As–D stretches of bromoarsine, deuterated, with 2 quanta

In bromoarsine (SMILES [AsH2]Br), take 2 As–D bonds that share their As atom (with D in place of H), and no other motion. With Δrᵢ a bond's extension and Morse parameters a = 1.55 Å⁻¹, let xᵢ = aᵢΔrᵢ ∈ ℝ, pᵢ = −i∂/∂xᵢ and yᵢ = 1 − exp(−xᵢ). Masses, angles and B3LYP/def2-TZVPP force constants, rounded, give in cm⁻¹

H = 20.6(p₁² + p₂²) − 0.02p₁p₂ + 28800(y₁² + y₂²) − 250y₁y₂.

With eigenvalues E₀ ≤ E₁ ≤ … counted by multiplicity, enclose the cluster E₃ to E₅, in which the bonds share 2 quanta. All claims are about this model, not about experiment.

Bounds, including derived ones and the highest Ritz value, are rounded outwards (lower ones down, upper ones up), and the fraction paid for each cross term is rounded up. Percentages come from the printed numbers.

Uncoupled, the Morse levels are 1540.493(v + ½) − 20.6(v + ½)². In products of those states the cluster's diagonal energies are 4487.4 for |20⟩, |02⟩; 4528.4 for |11⟩. Moving one quantum gives elements such as ⟨20|H|11⟩ = −4.9; for harmonic bonds 1 and 2 with a single quantum it would be −0.01·37.39 − 125/37.39 = −3.7, where 37.39 is √(28800/20.6). The eigenvalues of this block are the usual local-mode estimate, and are not bounds.

To count levels, pay for each cross term out of its two squares (2|ab| ≤ a² + b²). That leaves 0.999 of the pᵢ² terms and 0.995 of the yᵢ² terms, so H is at least a sum of Morse oscillators with levels 1535.869(v + ½) − 20.5794(v + ½)². It gives E₃ ≥ 4473.8, which is 12.3 too low. But it has just 6 states with at most 2 quanta, and the lowest of the others, |03⟩, proves E₆ ≥ 5886.2.

That is 1357 above the highest Ritz value in those 6 products, 4529.54, so Temple's inequality, with that Ritz vector's variance, gives E₅ ≥ 4529.50. For the other levels it would divide by spacings inside the cluster. Lehmann's method needs only the outer gap: if (H − λ)(H − 5886.2) is negative on a j-dimensional space, then E_(6−j) > λ. The table gives the distance between Lehmann's and Ritz's bounds before rounding (but with their floating-point margins), for three levels and for the widest in the cluster, which is also given relative to the cluster's spread of 43.4.

quanta in the basis | functions | E₀ | E₃ | E₅ | widest | widest/spread | time
≤ 2 | 6 | 0.00010 | 0.020 | 0.030 | 0.030 | 0.069% | 20 ms
≤ 4 | 15 | 3.8×10⁻⁷ | 0.0017 | 0.0016 | 0.0017 | 0.0039% | 20 ms
≤ 6 | 28 | 1.4×10⁻⁸ | 1.5×10⁻⁵ | 9.9×10⁻⁶ | 1.5×10⁻⁵ | 3.5×10⁻⁵% | 30 ms
≤ 8 | 45 | 1.5×10⁻⁸ | 1.8×10⁻⁷ | 1.0×10⁻⁷ | 1.8×10⁻⁷ | 4.1×10⁻⁷% | 30 ms

The best enclosures are 1530.14571 ≤ E₀ ≤ 1530.14572 and the following. The last column is the Ritz state's weight on products with all quanta in one bond, uncertified.

level | enclosure | block's eigenvalue | which is | weight
E₃ | [4486.09676, 4486.09677] | 4486.10653 | too high | 0.97
E₄ | [4487.44014, 4487.44015] | 4487.4521 | too high | 1.00
E₅ | [4529.52148, 4529.52149] | 4529.5329 | too high | 0.03

The same calculation encloses the lower clusters. The lowest 2 levels of a cluster span [7.1356, 7.1357] with 1 quantum and [1.3433, 1.3434] with 2. So for these As–D bonds the span provably shrinks from 1 to 2 quanta.

Gaps and ratios use the printed bounds unless stated. Intermediate decimals and uncertified values are each rounded from full precision.